Is there a gap in a qutrit chain with the moves 11 ↔ 20 and 12 ↔ 21?

Each site of an infinite chain has the states |0⟩, |1⟩, |2⟩, and H = Σhᵢ, where hᵢ acts on 2 consecutive sites as P₁ + P₂ + (1/2)P₃, with orthogonal projectors on
P₁: 3|11⟩ − |20⟩
P₂: 2|12⟩ − |21⟩
P₃: the span of |01⟩, |10⟩, |22⟩
Bound Δ, the infimum of the positive spectrum over all finite defects and domain walls between zero-energy states.

All bounds are rounded outwards (lower ones down, upper ones up). The percentage width comes from the printed bounds, as does the percentage after “at least”, which is rounded down.

The moves conserve the count N(1) + 2N(2). Up to period 3, the repeating pattern on which no term acts is 0.

Upper bounds. H maps a finite defect in such patterns only to other shapes and positions of it, and any positive level among these is at least Δ. A search of hundreds of defects for low levels gave these examples:
- …000 102 000… and …000 1011 000… form a closed class, which stays in place. On it 10H = [[11,−3], [−3,29]]. Here the lowest level is (20 − 3√10)/10 ≤ 1.052.
- …000 1 000… cannot move. On it H = 1.
- …000 2 000… and …000 11 000… form a closed class, which stays in place. On it 10H = [[1,−3], [−3,19]]. Here the lowest level is (10 − 3√10)/10 ≤ 0.0513168.

On 3 sites, h₁+h₂ splits the strings on which it acts into connected classes:
001 (and 3 more with this spectrum): 1/2
010 (and 2 more with this spectrum): 1
011 020 (and 1 more with this spectrum): [[14,−3], [−3,1]]/10, characteristic polynomial 20x² − 30x + 1, eigenvalues (15 − √205)/20, (15 + √205)/20
012 021: [[13,−4], [−4,2]]/10, characteristic polynomial 10x² − 15x + 1, eigenvalues (15 − √185)/20, (15 + √185)/20
111 120 201 210: [[18,−3,−3,0], [−3,9,0,−4], [−3,0,6,0], [0,−4,0,7]]/10, characteristic polynomial 400x⁴ − 1600x³ + 2084x² − 1038x + 171, eigenvalues 0.354, 0.536, 1.15, 1.96
112 121 202 211 220: [[17,−4,−3,0,0], [−4,10,0,−4,0], [−3,0,1,0,0], [0,−4,0,11,−3], [0,0,0,−3,6]]/10, characteristic polynomial 2500x⁵ − 11250x⁴ + 17225x³ − 10500x² + 2259x − 72, eigenvalues 0.0383, 0.381, 0.718, 1.40, …
122 212 221: [[13,−4,0], [−4,10,−4], [0,−4,7]]/10, characteristic polynomial (x − 1)(100x² − 200x + 59), eigenvalues (10 − √41)/10, 1, (10 + √41)/10

A short certificate, checked exactly, is M = 0.525{h₁,h₂} + 0.475{h₂,h₃} + {h₁,h₃} + ΣᵢΣ_P aᵢ(P) g(P) Pᵢ ≥ 0, where h = Σg(P) P:
projector | g | a₁, a₂, a₃ | g − Σa
P₁ | 1 | 0.284, 0.442, 0.233 | 0.041
P₂ | 1 | −0.006, 0.694, 0.271 | 0.041
P₃ | 1/2 | 0.02, 0.437, 0.002 | 0.041
The anticommutators have total weight 1 at each distance up to 2, as in H², and farther terms commute and have products ≥ 0. So the translates of M add up to at most H² − 0.041H, and Δ ≥ 0.041.

Lower bounds. Let εₘ be the least nonzero level of m consecutive terms with open ends. Terms more than 1 apart commute, so their products are ≥ 0, and ‖h‖ ≤ 1. Squaring the block and adding its translates, as Knabe did, then gives Δ ≥ (mεₘ − 1)/(m − 1), which no length below makes positive. More flexibly, a semidefinite program makes Σᵢⱼhᵢhⱼ/(m − |i − j|) − γΣhᵢ/m + Y⊗1 − 1⊗Y ≥ 0 on the block, where Y acts on the excited states of m − 1 terms, within each class of strings that they connect. Over all translates Y cancels and only distant products are missing, so H² ≥ γH and Δ ≥ γ.
m | largest matrix | εₘ ≥ | in the class of | unknowns in Y | γ | seconds
2 | 5 | 0.0341 | 011 | 5 | fails (≈ −0.75) | 0.02
3 | 12 | 0.0341 | 0011 | 47 | 0.0513166 | 0.08
4 | 30 | 0.0341 | 00011 | – | not run | 0.03
5 | 76 | 0.0341 | 000011 | – | not run | 0.07
6 | 196 | 0.0341 | 0000011 | – | not run | 0.2

What mattered at m = 3. Each version of that inequality is limited by a worst block state (uncertified), whose products at distance 0, 1, … add up to about the best γ, in units of its energy. With Y = 0 it has 25, 62, 13% of its energy on successive terms (averaged over degenerate states), whereas Y forces equal shares.
version | % of its energy in the leading parts of h | products by distance | γ
Y = 0 | P₃: 62, P₁: 38 | 0.690, −0.977, ≈0 | none
no products beyond distance 1 | P₁: 42, P₂: 33, P₃: 25 | 0.874, −1.126 | none
full | P₁: 50, P₃: 50 | 0.7500, −0.9487, 0.2500 | 0.0513166

So 0.0513166 ≤ Δ ≤ 0.0513168, a width of under 0.001% of the upper bound. The level ε₆ ≤ 0.0342, with 22, 45, ≈0, ≈0, 22, 11% of its energy on successive terms (averaged over its degenerate states), lies at least 33% below Δ: the ends put it inside the bulk gap.